The Neumann gap of a polyomino of 26 squares

· A · B C D ·
E F G H I J K
L M N O P Q R
S T U · V W ·
X Y Z · · · ·

With ∂ψ/∂n = 0 on the boundary of these 26 unit squares, the continuum −∇² has λ₁ = 0. Bound λ₂. Refine the bounds with high-order elements.

Bounds are rounded outwards (lower ones down, upper ones up). Widths come from the printed bounds.

Let m be the mean of ψ on a square. Over adjacent pairs, Σ(m − m′)² ≤ ∫|∇ψ|², and the variance within the squares is at most ∫|∇ψ|²/π². Adding the variances between and within them gives 1/λ₂ ≤ 1/a + 1/π², where a is the gap of the squares' graph Laplacian.

Dropping CI, DJ, EL, FM, GN, IP, JQ, KR, ST, TU, VW, XY and YZ leaves a tree. Join every pair of squares by its path. By Cauchy–Schwarz, 26/a is at most the largest total length of the paths through one link.

link | smaller side | sizes | each side's summed distances to it | total length
HO | ABCDEFGHIJK | 11, 15 | 21, 38 | 11×15 + 15×21 + 11×38 = 898
NO | LMNSTUXYZ | 9, 17 | 18, 43 | 9×17 + 17×18 + 9×43 = 846
MN | LMSTXY | 6, 20 | 9, 63 | 6×20 + 20×9 + 6×63 = 678
OP | PQRVW | 5, 21 | 6, 59 | 5×21 + 21×6 + 5×59 = 526
GH | AEFG | 4, 22 | 5, 65 | 4×22 + 22×5 + 4×65 = 458
LM | LSX | 3, 23 | 3, 86 | 3×23 + 23×3 + 3×86 = 396
FG | AEF | 3, 23 | 2, 87 | 3×23 + 23×2 + 3×87 = 376
PQ | QRW | 3, 23 | 2, 81 | 3×23 + 23×2 + 3×81 = 358
BH | BCD | 3, 23 | 3, 68 | 3×23 + 23×3 + 3×68 = 342
HI | IJK | 3, 23 | 3, 68 | 3×23 + 23×3 + 3×68 = 342
LS | SX | 2, 24 | 1, 109 | 2×24 + 24×1 + 2×109 = 290
BC | CD | 2, 24 | 1, 91 | 2×24 + 24×1 + 2×91 = 254
IJ | JK | 2, 24 | 1, 91 | 2×24 + 24×1 + 2×91 = 254
MT | TY | 2, 24 | 1, 89 | 2×24 + 24×1 + 2×89 = 250
NU | UZ | 2, 24 | 1, 75 | 2×24 + 24×1 + 2×75 = 222
SX | X | 1, 25 | 0, 133 | 25 + 133 = 158
CD | D | 1, 25 | 0, 115 | 25 + 115 = 140
JK | K | 1, 25 | 0, 115 | 25 + 115 = 140
TY | Y | 1, 25 | 0, 113 | 25 + 113 = 138
AF | A | 1, 25 | 0, 111 | 25 + 111 = 136
EF | E | 1, 25 | 0, 111 | 25 + 111 = 136
QR | R | 1, 25 | 0, 105 | 25 + 105 = 130
QW | W | 1, 25 | 0, 105 | 25 + 105 = 130
UZ | Z | 1, 25 | 0, 99 | 25 + 99 = 124
PV | V | 1, 25 | 0, 85 | 25 + 85 = 110

So a ≥ 13/449 and λ₂ ≥ 0.0288. The full Laplacian has the diagonal (1, 2, 3, 2, 2, 4, 3, 4, 4, 4, 2, 3, 4, 4, 3, 4, 4, 2, 3, 4, 3, 2, 2, 2, 3, 2). With 0.117 taken off it, the pivots are 0.883, 1.88, 2.35, 1.46, 1.88, 2.22, 2.43, 2.79, 2.73, 2.51, 1.48, 2.20, 2.57, 2.74, 1.82, 2.45, 2.57, 0.427, 2.17, 2.36, 1.08, 0.371, −14.1, 1.30, 1.24, 0.012. Only W's is negative, so a > 0.117 and λ₂ ≥ 0.115. From above, try a bilinear ψ with these corner values:

  · −14 −15  11  13  18  20   ·
−18 −15 −11   4  12  18  21  24
−19 −17 −11  −1  10  18  22  24
−21 −19 −15  −7  13  19  22  24
−22 −22 −19 −18  19  20  21   ·
−23 −23 −21 −20   ·   ·   ·   ·

Summed from A to Z, ∫|∇ψ|² = (52 + 282 + 184 + 40 + 52 + 160 + 1000 + 624 + 304 + 76 + 40 + 48 + 208 + 640 + 1536 + 322 + 76 + 24 + 34 + 148 + 508 + 172 + 28 + 6 + 52 + 30)/6 = 3323/3, ∫ψ² = (6826 + 3732 + 8464 + 13360 + 10738 + 6640 + 1306 + 1716 + 7720 + 14080 + 18652 + 13020 + 8752 + 2920 + 1254 + 8260 + 14800 + 19056 + 15892 + 12730 + 8074 + 11422 + 15142 + 18228 + 16282 + 13704)/36 = 136385/18 and ∫ψ = −2. Without its mean, ψ gives λ₂ ≤ 0.147. On triangles of diameter h, Crouzeix–Raviart elements with Liu's correction, and conforming linear ones, give these lower and upper bounds:

h | edges | lower | upper | width/upper | time
1 | 170 | 0.124 | 0.148 | 16% | 20 ms
1/2 | 652 | 0.1304 | 0.1398 | 6.7% | 30 ms
1/4 | 2552 | 0.1331 | 0.1369 | 2.8% | 80 ms
1/8 | 10096 | 0.1342 | 0.1357 | 1.1% | 0.7 s (also bounding λ₃ to λ₆)

The finest mesh also proves λ₃ ≥ ρ = 0.526. For a normalized trial state u of energy Λ < ρ and a field σ with div σ = −Λu and σ·n = 0 on the walls, let η² = ∫|σ − ∇u|². Lehmann–Goerisch gives 1/λ₂ ≤ 1/Λ + ρη²/(Λ²(ρ − Λ)).

degree | triangles | η² | lower | upper Λ | width/upper | time
2 | 104 | 0.00286 | 0.1332 | 0.1370 | 2.8% | 30 ms
3 | 272, graded | 3.7×10⁻⁵ | 0.134925 | 0.1349757 | 0.038% | 60 ms
4 | 440, graded | 1.03×10⁻⁶ | 0.1349484 | 0.13494988 | 0.0011% | 0.2 s